A three-state model of the electron repulsion of cyclic O₃, bounded by hand

O₃ is an equilateral triangle in the yz plane with a vertex on the z axis. It has O–O = 1.43 Å. Take the Coulomb Hamiltonian Ĥ of 8 electrons (16 more are frozen) in 8 orbitals: 3e′⁴ 1e″⁴ of Hartree–Fock (RHF) in cc-pVDZ, and the span of their 4 most occupied MP2 natural virtuals. A is the electron repulsion, Σ1/r_ij over pairs of the 8 active electrons (in Eh).

Keep only the RHF determinant Φ and the normalized parts 3e′² → 1a₂′² of ĤΦ and 3e′ → 4e′ of AΦ. In that order, rounding defines a finite model. With rows separated by semicolons, the energy above Φ's, in 0.01 Eh, is
H = [0, 19, 0; 19, 94, 14; 0, 14, 60],
and A = 12.9626 + 0.01B, with
B = [0, 19, 12; 19, 39, 14; 12, 14, 33].
Enclose ⟨B⟩ in the lowest eigenvector ψ of H, whose eigenvalue is E₀. Bounds are rounded outwards.

The bounds on s² and 2sΔ, and the second proof's energy U, are rounded up before they are used. Widths and the percentage come from the printed numbers.

Without its first row and column, H has Gershgorin discs that start at 94 − 14 = 80 and 60 − 14 = 46. By interlacing, its second eigenvalue is at least β = 46. The discs of B give −31 ≤ B ≤ 72. A trial vector with mean energy U and variance σ² is within an angle of ψ whose sine s obeys s² ≤ σ²/(σ² + (β − U)²). If B has mean b and variance Δ² in it, splitting ψ along and across it gives b − 2sΔ − s²(b + 31) ≤ ⟨B⟩ ≤ b + 2sΔ + s²(72 − b).

Φ itself has U = b = 0, σ² = 19² = 361 and Δ² = 19² + 12² = 505. So s² ≤ 361/(361 + 46²) ≈ 0.146, 2sΔ ≤ 17.2, and ⟨B⟩ lies in [−22, 28].

First-order perturbation theory gives (1, −19/94, 0/60), and 20 times that rounds to v = (20, −4, 0). Then v·v = 416, Hv = (−76, 4, −56) and Bv = (−76, 224, 184), so U = −1536/416 ≈ −3.69231, σ² = 8928/416 − U² ≈ 7.8284, b = −2416/416 ≈ −5.808 and Δ² = 89808/416 − b² ≈ 182.2. So s² ≤ 7.8284/(7.8284 + 49.692²) ≈ 0.00317, 2sΔ ≤ 1.52, and ⟨B⟩ lies in [−7.5, −4.0].

Correcting each entry but the first by its residual over H_ii − U gives (20, −4 + 10.8/97.7, 56/63.7), and 5 times that rounds to v = (100, −19, 4). Then v·v = 10377, Hv = (−361, 170, −26) and Bv = (−313, 1215, 1066), so U = −39434/10377 ≈ −3.800135, σ² = 159897/10377 − U² ≈ 0.96776, b = −50121/10377 ≈ −4.830 and Δ² = 2710550/10377 − b² ≈ 237.9. So s² ≤ 0.96776/(0.96776 + 49.8²) ≈ 0.000391, 2sΔ ≤ 0.610, and ⟨B⟩ lies in [−5.5, −4.1].

Correcting each entry but the first by its residual over H_ii − U gives (100, −19 − 97.8/97.8, 4 + 10.8/63.8), and 5 times that rounds to v = (500, −100, 21). Then v·v = 260441, Hv = (−1900, 394, −140) and Bv = (−1648, 5894, 5293), so U = −992340/260441 ≈ −3.8102296, σ² = 3784836/260441 − U² ≈ 0.014563, b = −1302247/260441 ≈ −5.000 and Δ² = 65470989/260441 − b² ≈ 226.4. So s² ≤ 0.014563/(0.014563 + 49.81²) ≈ 5.87×10⁻⁶, 2sΔ ≤ 0.0730, and ⟨B⟩ lies in [−5.08, −4.92].

A second proof needs no gap. If H + λB − L is positive, its mean in ψ gives λ⟨B⟩ ≥ L − E₀ ≥ L − U, with U = −3.81022 from the last v. Each L is just under the lowest eigenvalue of H + λB, found numerically, at the best of 12 round λ of each sign. For λ = 0.01 and L = −3.86043 that matrix is [3.86043, 19.19, 0.12; 19.19, 98.25043, 14.14; 0.12, 14.14, 64.19043]. Eliminating from the last row up, exactly but shown rounded, leaves [3.860206, 19.163566; 19.163566, 95.135642], and finally 3.860206 − 19.163566²/95.135642 ≈ 9×10⁻⁶. All pivots are positive, so ⟨B⟩ ≥ (−3.86043 + 3.81022)/0.01 = −5.021.

For λ = −0.01 and L = −3.76103 that matrix is [3.76103, 18.81, −0.12; 18.81, 97.37103, 13.86; −0.12, 13.86, 63.43103]. Eliminating from the last row up, exactly but shown rounded, leaves [3.760803, 18.836221; 18.836221, 94.34255], and finally 3.760803 − 18.836221²/94.34255 ≈ 6×10⁻⁶. All pivots are positive, so ⟨B⟩ ≤ (−3.76103 + 3.81022)/(−0.01) = −4.919.

The second proof's interval is 1.6 times narrower than the first proof's best. Together they put ⟨B⟩ in [−5.021, −4.92], and this model's ⟨A⟩ in [12.91239, 12.9134] Eh. Diagonalization (uncertified) gives E₀ = −3.81047, a second eigenvalue of 55.6 against β = 46, and ⟨B⟩ = −4.970, of whose size the width is 2.0%. With all ¹A₁ states of these orbitals, ⟨A⟩ would be 12.796; the bounds cover neither the truncation nor the rounding.